Temple and Schur bounds for Cu₄ as an open chain of 4

All 4 sites are Cu²⁺ (s = 1/2). H = Σ J Sᵢ·Sⱼ over 3 bonds (model values, cm⁻¹):
J = 70 on 2–3
J = 60 on 1–2
J = −20 on 3–4
Bound E(S), the lowest energy of total spin S, and find the ground state's spin.

Bounds are rounded outwards (lower ones down, upper ones up), and the squared elements w and the terms of Schur's sum are rounded up. Errors and differences come from the printed numbers.

With S(…) summing spins, H is H₀ = 60 S(1,3)·S₂ plus V = 10 S₂·S₃ − 20 S₃·S₄. If S(1,3) and S(1,2,3) have spins a and b, H₀ has Kambe's levels ε = −30 a(a+1) + 30 b(b+1) − 22.5. Piece by piece,
  10 S₂·S₃ ≥ −10×(1/2)×(1/2 + 1) = −7.5
  −20 S₃·S₄ ≥ −20×(1/2)×(1/2) = −5
So V ≥ −7.5 − 5 = −12.5.

By Weyl, a sector's nth level is at least its nth ε − 12.5; ρ is this bound for n = 2. Its first Kambe state has ⟨H⟩ = η ≥ E, where each bond of V adds J × projection factors × the dot product of the groups it joins. V's squared elements w to other states follow from 6j symbols, and only nonzero ones are listed. Temple gives E ≥ η − Σw/(ρ − η) if η < ρ. The Schur complement gives E ≥ L if L < ρ and Σ w/(ε − 12.5 − L) ≤ η − L.

S = 1, 3 multiplets: (a, b) = (1, 1/2) at ε = −60, (0, 1/2) at 0, (1, 3/2) at 30.
  η = −60 + 10×(1/2)×(−1) − 20×(2/3)×(1/4) = −205/3, between −68.3334 and −68.3333, and ρ = −12.5.
  To (0, 1/2) at 0: w = (3×10 − 20)²×1/48 < 2.084
  To (1, 3/2) at 30: w = 20²×1/18 < 22.23
  Temple: E ≥ −68.3334 − 24.314/55.8333 ≥ −68.769.
  Schur: L = −68.629 works, as 2.084/56.129 + 22.23/86.129 ≤ 0.0372 + 0.2582 = 0.2954 ≤ 0.2956.

S = 0, 2 multiplets: (a, b) = (1, 1/2) at ε = −60, (0, 1/2) at 0.
  η = −60 + 10×(1/2)×(−1) − 20×(2/3)×(−3/4) = −55, and ρ = −12.5.
  To (0, 1/2) at 0: w = (10 + 20)²×3/16 = 168.75
  Temple: E ≥ −55 − 168.75/42.5 ≥ −58.971.
  Schur: L = −58.657 works, as 168.75/46.157 ≤ 3.6561 ≤ 3.657.

Diagonalization certifies −68.5839 ≤ E(1) ≤ −68.5838. Errors from that upper end, relative to η − E ≈ −68.3333 + 68.5838 = 0.2505, with Schur and Ritz keeping the lowest Kambe states exactly:
  Weyl: ≥ −72.5 (1563%)
  Temple: ≥ −68.769 (74%)
  1 state: ≥ −68.629 (18%), ≤ −68.3333 (100%)
  2 states: ≥ −68.644 (24%), ≤ −68.363 (88%)
Schur's bound holds at every size, but need not rise with it.
Second-order perturbation theory, −68.3333 − 2.084/60 − 22.23/90 ≈ −68.615, is too low by 12% of η − E.

For other spins Weyl gives E(2) ≥ 17.5 from (1, 3/2). So S = 1 is lowest, by between −58.657 + 68.5838 = 9.9268 and −55 + 68.5839 = 13.5839 cm⁻¹.